Local energies for Rydberg atoms with blockade on a ring of ten sites

The bonds ⟨ij⟩ are 1–2, 1–10, 2–3, 3–4, 4–5, 5–6, 6–7, 7–8, 8–9, 9–10. Each atom is 0 or 1 (excited, at energy δ), and bonded atoms are never both excited. Each allowed flip has amplitude −g. Enclose the lowest eigenvalue E₀ for
  (a) g = 1; δ = 0
  (b) g = 1; δ = −1

Bounds are rounded outwards (lower ones down, upper ones up). Percentages come from the rounded numbers as printed.

(a) No off-diagonal element is positive, so by Perron–Frobenius some ground state is nonnegative and has every symmetry. Up to the site permutations (1 10 9 8 7 6 5 4 3 2) and (1 9)(2 8)(3 7)(4 6), the amplitudes (with their weights) are ψ₁ on 0000000000 (1), ψ₂ on 1000000000 (10), ψ₃ on 1010000000 (10), ψ₄ on 1001000000 (10), ψ₅ on 1000100000 (10), ψ₆ on 1000010000 (5), ψ₇ on 1010100000 (10), ψ₈ on 1010010000 (20), ψ₉ on 1010001000 (10), ψ₁₀ on 1001001000 (10), ψ₁₁ on 1010101000 (10), ψ₁₂ on 1010100100 (10), ψ₁₃ on 1010010100 (5), ψ₁₄ on 1010101010 (2). The weight w counts the configurations that share an amplitude. H is symmetric for the squared norm Σ wψ², and ⟨H⟩ = Σ wψ(Hψ)/Σ wψ². On the amplitudes, H acts as
  (Hψ)₁ = −10ψ₂
  (Hψ)₂ = −ψ₁ − 2ψ₃ − 2ψ₄ − 2ψ₅ − ψ₆
  (Hψ)₃ = −2ψ₂ − 2ψ₇ − 2ψ₈ − ψ₉
  (Hψ)₄ = −2ψ₂ − 2ψ₈ − 2ψ₁₀
  (Hψ)₅ = −2ψ₂ − ψ₇ − 2ψ₉ − ψ₁₀
  (Hψ)₆ = −2ψ₂ − 4ψ₈
  (Hψ)₇ = −2ψ₃ − ψ₅ − 2ψ₁₁ − ψ₁₂
  (Hψ)₈ = −ψ₃ − ψ₄ − ψ₆ − ψ₁₂ − ψ₁₃
  (Hψ)₉ = −ψ₃ − 2ψ₅ − 2ψ₁₁
  (Hψ)₁₀ = −2ψ₄ − ψ₅ − ψ₁₂
  (Hψ)₁₁ = −2ψ₇ − 2ψ₉ − ψ₁₄
  (Hψ)₁₂ = −ψ₇ − 2ψ₈ − ψ₁₀
  (Hψ)₁₃ = −4ψ₈
  (Hψ)₁₄ = −5ψ₁₁
The row sums are −10, −8, −7, −6, −6, −6, −6, −5, −5, −4, −5, −4, −4, −5, so E₀ ≥ −10 (Gershgorin).

For any positive ψ, the lowest level is a weighted average of the entry-by-entry ratios Hψ/ψ, as the overlap of ψ with that nonnegative ground state shows. So the least ratio is a lower bound (Barta), while ⟨H⟩ is an upper bound. ψ = (6, 4, 3, 3, 3, 3, 3, 2, 2, 2, 2, 2, 2, 2) gives Hψ = (−40, −27, −20, −16, −17, −16, −15, −13, −13, −11, −12, −9, −8, −10), with ratios of about −6.67, −6.75, −6.67, −5.33, −5.67, −5.33, −5, −6.5, −6.5, −5.5, −6, −4.5, −4, −5. The least gives E₀ ≥ −27/4 = −6.75, and ⟨H⟩ = (−240 − 1080 − 600 − 480 − 510 − 240 − 450 − 520 − 260 − 220 − 240 − 180 − 80 − 40)/(36 + 160 + 90 + 90 + 90 + 45 + 90 + 80 + 40 + 40 + 40 + 40 + 20 + 8) = −5140/869 ≤ −5.9148.

ψ = (18, 11, 8, 7, 7, 7, 6, 5, 6, 4, 5, 4, 4, 4) gives Hψ = (−110, −69, −50, −40, −44, −42, −37, −30, −32, −25, −28, −20, −20, −25), with ratios of about −6.11, −6.27, −6.25, −5.71, −6.29, −6, −6.17, −6, −5.33, −6.25, −5.6, −5, −5, −6.25. The least gives E₀ ≥ −44/7 ≥ −6.2858, and ⟨H⟩ = (−1980 − 7590 − 4000 − 2800 − 3080 − 1470 − 2220 − 3000 − 1920 − 1000 − 1400 − 800 − 400 − 200)/(324 + 1210 + 640 + 490 + 490 + 245 + 360 + 500 + 360 + 160 + 250 + 160 + 80 + 32) = −3540/589 ≤ −6.0101.

Hence −6.2858 ≤ E₀ ≤ −6.0101, a gap of 4.6% of the trial energy's depth below the best unsymmetrized configuration (at 0). Numerically (uncertified) E₀ ≈ −6.0363, so the lower bound has 90% of the slack.

(b) Now
  (Hψ)₁ = −10ψ₂
  (Hψ)₂ = −ψ₁ − ψ₂ − 2ψ₃ − 2ψ₄ − 2ψ₅ − ψ₆
  (Hψ)₃ = −2ψ₂ − 2ψ₃ − 2ψ₇ − 2ψ₈ − ψ₉
  (Hψ)₄ = −2ψ₂ − 2ψ₄ − 2ψ₈ − 2ψ₁₀
  (Hψ)₅ = −2ψ₂ − 2ψ₅ − ψ₇ − 2ψ₉ − ψ₁₀
  (Hψ)₆ = −2ψ₂ − 2ψ₆ − 4ψ₈
  (Hψ)₇ = −2ψ₃ − ψ₅ − 3ψ₇ − 2ψ₁₁ − ψ₁₂
  (Hψ)₈ = −ψ₃ − ψ₄ − ψ₆ − 3ψ₈ − ψ₁₂ − ψ₁₃
  (Hψ)₉ = −ψ₃ − 2ψ₅ − 3ψ₉ − 2ψ₁₁
  (Hψ)₁₀ = −2ψ₄ − ψ₅ − 3ψ₁₀ − ψ₁₂
  (Hψ)₁₁ = −2ψ₇ − 2ψ₉ − 4ψ₁₁ − ψ₁₄
  (Hψ)₁₂ = −ψ₇ − 2ψ₈ − ψ₁₀ − 4ψ₁₂
  (Hψ)₁₃ = −4ψ₈ − 4ψ₁₃
  (Hψ)₁₄ = −5ψ₁₁ − 5ψ₁₄
The row sums are −10, −9, −9, −8, −8, −8, −9, −8, −8, −7, −9, −8, −8, −10, so E₀ ≥ −10.

ψ = (4, 3, 3, 2, 3, 2, 4, 2, 3, 2, 4, 2, 2, 5) gives Hψ = (−30, −25, −27, −18, −24, −18, −31, −17, −26, −15, −35, −18, −16, −45), with ratios of about −7.5, −8.33, −9, −9, −8, −9, −7.75, −8.5, −8.67, −7.5, −8.75, −9, −8, −9. The least gives E₀ ≥ −9, and ⟨H⟩ = (−120 − 750 − 810 − 360 − 720 − 180 − 1240 − 680 − 780 − 300 − 1400 − 360 − 160 − 450)/(16 + 90 + 90 + 40 + 90 + 20 + 160 + 80 + 90 + 40 + 160 + 40 + 20 + 50) = −4155/493 ≤ −8.4279.

ψ = (12, 10, 10, 7, 9, 8, 11, 7, 10, 6, 13, 7, 7, 18) gives Hψ = (−100, −82, −86, −60, −75, −64, −95, −60, −84, −48, −112, −59, −56, −155), with ratios of about −8.33, −8.2, −8.6, −8.57, −8.33, −8, −8.64, −8.57, −8.4, −8, −8.62, −8.43, −8, −8.61. The least gives E₀ ≥ −95/11 ≥ −8.6364, and ⟨H⟩ = (−1200 − 8200 − 8600 − 4200 − 6750 − 2560 − 10450 − 8400 − 8400 − 2880 − 14560 − 4130 − 1960 − 5580)/(144 + 1000 + 1000 + 490 + 810 + 320 + 1210 + 980 + 1000 + 360 + 1690 + 490 + 245 + 648) ≤ −8.4596.

Hence −8.6364 ≤ E₀ ≤ −8.4596, a gap of 5.1% of the trial energy's depth below the best unsymmetrized configuration (at −5). Numerically E₀ ≈ −8.4736, so the lower bound has 92% of the slack.